Mean-field theory and entanglement in the XXZ model on a star with three arms

Each site has a spin ½ with Pauli matrices X, Y, Z, and a string is a product of these. Is the lowest energy of a product of single-site states also a lower bound on the lowest eigenvalue E₀?
  (a) H = −2X₁X₂ − 2Y₁Y₂ − 2X₁X₃ − 2Y₁Y₃ − 2X₁X₄ − 2Y₁Y₄ + Z₁Z₂ + Z₁Z₃ + Z₁Z₄
  (b) H = X₁X₂ + Y₁Y₂ + X₁X₃ + Y₁Y₃ + X₁X₄ + Y₁Y₄ + Z₁Z₂ + Z₁Z₃ + Z₁Z₄

Bounds are rounded outwards (lower ones down, upper ones up). Percentages come from the rounded numbers as printed.

(a) Such a product, with Bloch vectors (xᵢ, yᵢ, zᵢ), has the energy E = −2x₁x₂ − 2y₁y₂ − 2x₁x₃ − 2y₁y₃ − 2x₁x₄ − 2y₁y₄ + z₁z₂ + z₁z₃ + z₁z₄. Each vector has length at most 1, so with one Lagrange multiplier for each site,
  L = 6(x₁² + y₁² + z₁²) + 2(x₂² + y₂² + z₂²) + 2(x₃² + y₃² + z₃²) + 2(x₄² + y₄² + z₄²) ≤ 12,
and completing the squares gives
  2E + L = 2(−x₁ + x₂)² + 2(−x₁ + x₃)² + 2(x₁ − x₄)² + 2(−y₁ + y₂)² + 2(−y₁ + y₃)² + 2(y₁ − y₄)² + (1/2)(z₁ + 2z₂)² + (1/2)(z₁ + 2z₃)² + (1/2)(z₁ + 2z₄)² + (9/2)z₁².
So every product of single-site states, and every mixture of them, has E ≥ −6.

Now allow entanglement, and start from the uniform mixture with X₁X₂ = X₁X₃ = X₁X₄ = 1. With c = cos θ and s = sin θ, U = exp(iθG/2) has U†PU = cP + i·sPG if P anticommutes with G. Apply U in turn for
  G = Y₁Z₃X₄, c₁ = 4/5, s₁ = −3/5
  G = Y₁X₂Z₄, c₂ = 4/5, s₂ = −3/5
  G = Y₁Z₂X₄, c₃ = 15/17, s₃ = −8/17
Only products of the fixed strings have nonzero means in the starting state, so ⟨X₁X₂⟩ = c₁c₂ = 16/25, ⟨Y₁Y₂⟩ = −c₂s₃ = 32/85, ⟨X₁X₃⟩ = c₂c₃ = 12/17, ⟨Y₁Y₃⟩ = −s₁ = 3/5, ⟨X₁X₄⟩ = c₁c₃ = 12/17, ⟨Y₁Y₄⟩ = −s₂c₃ = 9/17, ⟨Z₁Z₂⟩ = c₁s₃ = −32/85, ⟨Z₁Z₃⟩ = s₁c₂c₃ = −36/85, ⟨Z₁Z₄⟩ = c₁s₂ = −12/25. This gives ⟨H⟩ = −2·(16/25) − 2·(32/85) − 2·(12/17) − 2·(3/5) − 2·(12/17) − 2·(9/17) − 32/85 − 36/85 − 12/25 = −3568/425 ≤ −8.3952. That is 40% deeper than the bound on products. So mean-field theory gives no lower bound, and every ground state is entangled.

On any set of mutually anticommuting strings P, Σ⟨P⟩² ≤ 1, because the operator Σ⟨P⟩P has the mean Σ⟨P⟩² and squares to that same number. These inequalities can be added with weights. The weighted sets
  1 × {Y₁Y₂, X₁X₄, Z₁Z₃}
  1 × {X₁X₂, Y₁Y₃, Z₁Z₄}
  1 × {X₁X₃, Y₁Y₄, Z₁Z₂}
add up to ⟨X₁X₂⟩² + ⟨Y₁Y₂⟩² + ⟨X₁X₃⟩² + ⟨Y₁Y₃⟩² + ⟨X₁X₄⟩² + ⟨Y₁Y₄⟩² + ⟨Z₁Z₂⟩² + ⟨Z₁Z₃⟩² + ⟨Z₁Z₄⟩² ≤ 3. By Cauchy–Schwarz, with each squared coupling divided by its coefficient in that sum,
  ⟨H⟩² ≤ 3·(4 + 4 + 4 + 4 + 4 + 4 + 1 + 1 + 1) = 81,
so all states have ⟨H⟩ ≥ −9.

Hence −9 ≤ E₀ ≤ −8.3952, a gap of 7.2% of the trial energy's depth below the spectrum's mean (at 0). Numerically (uncertified) E₀ ≈ −9.0000, so the upper bound has all of the slack.

(b) Here E = x₁x₂ + y₁y₂ + x₁x₃ + y₁y₃ + x₁x₄ + y₁y₄ + z₁z₂ + z₁z₃ + z₁z₄. With
  L = 3(x₁² + y₁² + z₁²) + (x₂² + y₂² + z₂²) + (x₃² + y₃² + z₃²) + (x₄² + y₄² + z₄²) ≤ 6,
we have
  2E + L = (x₁ + x₂)² + (x₁ + x₃)² + (x₁ + x₄)² + (y₁ + y₂)² + (y₁ + y₃)² + (y₁ + y₄)² + (z₁ + z₂)² + (z₁ + z₃)² + (z₁ + z₄)².
So every product of single-site states has E ≥ −3.

Now allow entanglement, and start from the uniform mixture with Z₁Z₂ = Z₁Z₃ = Z₁Z₄ = −1. Apply U in turn for
  G = Y₁X₂Z₄, c₁ = 21/29, s₁ = −20/29
  G = Y₁Z₃X₄, c₂ = 4/5, s₂ = −3/5
  G = X₁Y₃Z₄, c₃ = 15/17, s₃ = 8/17
  G = Y₁X₂Z₃, c₄ = 40/41, s₄ = 9/41
Then ⟨X₁X₂⟩ = s₁c₂c₄ + c₁c₂s₄ = −2444/5945, ⟨Y₁Y₂⟩ = s₁c₃c₄ + c₁c₃s₄ = −9165/20213, ⟨X₁X₃⟩ = −c₂s₃ = −32/85, ⟨Y₁Y₃⟩ = −c₁s₃c₄ + s₁s₃s₄ = −480/1189, ⟨X₁X₄⟩ = c₁s₂c₃c₄ − s₁s₂c₃s₄ = −540/1189, ⟨Y₁Y₄⟩ = s₂ = −3/5, ⟨Z₁Z₂⟩ = −c₂c₃ = −12/17, ⟨Z₁Z₃⟩ = −c₁c₂c₄ + s₁c₂s₄ = −816/1189, ⟨Z₁Z₄⟩ = −c₁c₃c₄ + s₁c₃s₄ = −900/1189. This gives ⟨H⟩ = −2444/5945 − 9165/20213 − 32/85 − 480/1189 − 540/1189 − 3/5 − 12/17 − 816/1189 − 900/1189 ≤ −4.8479. That is 62% deeper than the bound on products, so the ground state is entangled.

The weighted sets
  1 × {Y₁Y₂, X₁X₄, Z₁Z₃}
  1 × {X₁X₂, Y₁Y₃, Z₁Z₄}
  1 × {X₁X₃, Y₁Y₄, Z₁Z₂}
add up to ⟨X₁X₂⟩² + ⟨Y₁Y₂⟩² + ⟨X₁X₃⟩² + ⟨Y₁Y₃⟩² + ⟨X₁X₄⟩² + ⟨Y₁Y₄⟩² + ⟨Z₁Z₂⟩² + ⟨Z₁Z₃⟩² + ⟨Z₁Z₄⟩² ≤ 3. By Cauchy–Schwarz,
  ⟨H⟩² ≤ 3·(1 + 1 + 1 + 1 + 1 + 1 + 1 + 1 + 1) = 27,
so all states have ⟨H⟩ ≥ −3√3 ≥ −5.1962.

Hence −5.1962 ≤ E₀ ≤ −4.8479, a gap of 7.2% of the trial energy's depth below the spectrum's mean (at 0). Numerically E₀ ≈ −5.0000, so the lower bound has 56% of the slack.